How low can the lattice energy of rigid-ion Al₂S₃ be, over all crystal structures?

Ions are modelled as classical hard spheres with central point charges: Al³⁺ of radius 0.55 Å and S²⁻ of radius 1.85 Å. Two ions that don't overlap have the energy Z_i Z_j/r, with r in Å, so the unit is e²/(4πε₀ Å), about 14.4 eV. The radii only define a model, which needn't reproduce a real compound. Bound E₀, the infimum of the Ewald energy per formula unit over all periodic arrangements with the composition Al₂S₃, at any density and with any cell.

Bounds are rounded outwards (lower ones down, upper ones up). Gaps and the bounds on M come from the printed energy bounds.

Onsager spreads each charge over its ion's surface. By Newton's theorem no pair energy changes, and the total with the self-energies Z²/(2R) is a nonnegative field energy. So E₀ ≥ −(18/0.55 + 12/1.85)/2 ≈ −(32.7273 + 6.4865)/2 ≥ −19.61. Shells of like sign may overlap, since that only lowers their repulsion. So the cations' shells can grow by δ if the anions' shrink by δ. The best δ solves 18/(0.55 + δ)² = 12/(1.85 − δ)², and δ = 0.77 gives E₀ ≥ −(18/1.32 + 12/1.08)/2 ≈ −(13.6364 + 11.1111)/2 ≥ −12.38.

The contact distances are Al–Al 1.1, Al–S 2.4, S–S 3.7, and the radius ratio is 0.30. Each structure type (or its antitype) below has its free parameters tuned within a range and is shrunk until ions touch. Only the nearest shells are listed.
type | S around Al | touching, to 0.5% | volume (Å³) | E, at most
corundum (c/a = 2.83) | 3 at 2.40, 3 at 2.89 | Al–S, S–S | 108 | −9.674
La₂O₃ (c/a = 1.8) | 3 at 2.63, 1 at 3.23 | S–S | 137 | −8.815
The first is R-3c (hexagonal axes) with a = 6.423 and c/a = 2.825, Al at (0, 0, 0.357), S at (0.333, 0, 1/4).
The corundum type lies 2.706 above the better smearing bound. No shells overlap in it, so all of that is field energy.

More generally, replace each pair energy by a smooth h_ij(r) that is no larger beyond contact. If the matrix of Fourier transforms ĥ_ij(k) is positive semidefinite, the sum of h over all pairs and self-pairs is a sum of squares over k, so E₀ ≥ −[2h_AlAl(0) + 3h_SS(0)]/2. A semidefinite program takes h_ij as a Gaussian-smoothed pair energy plus a polynomial in r² times a Gaussian, and interval arithmetic verifies it. Its dual is the relaxed optimum, a set of neighbour shells (uncertified, and counted only above 0.02 neighbours) that no crystal need have. Gaps are relative to the best lattice energy found.
method | S touching Al | h_AlAl(0), h_SS(0) | lower bound | gap | seconds (per Gaussian width)
ionic radii | – | 16.364, 2.162 | −19.61 | 103% | –
shifted radii | – | 6.818, 3.704 | −12.38 | 28% | –
degree 3 | 5.66 | 4.9675, 3.7127 | −10.537 | 8.9% | 0.8
degree 7 | 5.07 | 4.904, 3.558 | −10.241 | 5.9% | 1.3
degree 15 | 5.02 | 4.913, 3.537 | −10.219 | 5.6% | 2.1
degree 23 | 5.01 | 4.9130, 3.5363 | −10.218 | 5.6% | 3.7
So −10.218 ≤ E₀ ≤ −9.674.

nearest shells | relaxed optimum | corundum type
Al around Al | 10.8 at 4.16, 3.29 at 5.04 | 3 at 3.81, 1 at 3.88
S around Al | 5.01 at 2.40, 16.4 at 4.71 | 3 at 2.40, 3 at 2.89
S around S | 12.8 at 3.70, 10.5 at 5.61 | 12 at 3.70–3.71, 6 at 5.24
Without the hard cores between like charges, the bound falls to −11.05, and the optimum has S–S pairs at 2.84.

Write E = −6M/2.4, so that M is the Madelung constant at the contact distance. The corundum type has M ≥ 3.869, and no arrangement of these ions has M > 4.088.